Two strictly correlated electrons in a triple dot

In the continuous plane, the density ρ is a sum of normalized Gaussians ∝ exp(−a|r − R|²) with centres R on the z axis: weight 0.8 with a = 1 at z = 0, weight 0.4 with a = 2 at z = 3 and weight 0.8 with a = 0.5 at z = 6. At distance d the two electrons repel with 1/d. V is the least mean repulsion of any plan, a joint distribution of their positions with density ρ.

Bounds on V are rounded outwards (lower ones down, upper ones up). Percentages come from the printed numbers.

Let s be the distance from the z axis. Each electron has ⟨z⟩ = 3, a variance of 7.85 in z, and ⟨s²⟩ = 0.650. The mean d² is at most 4(7.85 + 0.650), which would need a fixed centre of mass. As 1/d is falling and convex in d², V ≥ 0.1714, which misses by 12% of V (in percentages, the best upper bound below stands for V). Independent electrons would repel by 0.583 (uncertified).

Putting them on opposite sides of the axis keeps ρ and maximizes d² = (z − z′)² + (s + s′)², which leaves a transport problem in the half-plane of (z, s). On a mesh, a plan that pairs cells gives an upper bound. A bilinear Kantorovich potential with u(r) + u(r′) ≤ 1/d everywhere gives V ≥ ∫ρu. Both allow for the curvature of 1/d, at most 2/d³, inside the cells, and for the density beyond the mesh.
cells | V ≥ | V ≤ | gap/V | time
18×6 | 0.1836 | 0.1962 | 6.5% | 0.3 s
30×10 | 0.19180 | 0.19451 | 1.4% | 0.6 s
48×16 | 0.19325 | 0.19420 | 0.49% | 6 s
72×24 | 0.19366 | 0.19402 | 0.19% | 82 s
108×36 | 0.193785 | 0.193951 | 0.086% | 1000 s

Moving the dots, with their shapes fixed (72×24 cells):
centres | V ≥ | V ≤
0, 0.75, 1.5 | 0.4449 | 0.4467
0, 1.5, 3 | 0.3278 | 0.3289
0, 4.5, 9 | 0.1362 | 0.1365

The rest is uncertified, from the finest mesh. For an electron at a given z, the table has the density per unit length, the mean number to its left, its partner's mean position and distance, u on and off the axis, and half the Hartree potential on the axis, which an independent partner would give. Only the potentials' slopes are comparable.
z | per length | number to the left | partner's z | distance | u, s = 0 | u, s = 0.6 | ½v_H
−1 | 0.17 | 0.06 | 3.3 | 4.4 | 0.050 | 0.047 | 0.57
0 | 0.45 | 0.40 | 5.3 | 5.6 | 0.091 | 0.089 | 0.84
1 | 0.17 | 0.74 | 6.4 | 5.7 | 0.121 | 0.118 | 0.64
2 | 0.05 | 0.81 | 6.7 | 5.0 | 0.155 | 0.151 | 0.56
3 | 0.32 | 1.00 | 3.4 | 5.1 | 0.196 | 0.189 | 0.78
4 | 0.09 | 1.21 | −0.4 | 4.7 | 0.147 | 0.143 | 0.57
5 | 0.19 | 1.33 | −0.1 | 5.4 | 0.107 | 0.105 | 0.58
6 | 0.32 | 1.60 | 0.5 | 5.7 | 0.075 | 0.074 | 0.64
7 | 0.19 | 1.87 | 2.3 | 4.9 | 0.045 | 0.043 | 0.50

The plan has a correlation coefficient of −0.60 along the axis and −0.82 across it. Its mean d² is 27.449, against the limit of 34.0, and d has mean 5.2126 and spread 0.53. With 0.79 electrons below z = 1.5, both lie on one side of it with probability 0.21; the least possible is 0.21, and independence gives 0.52.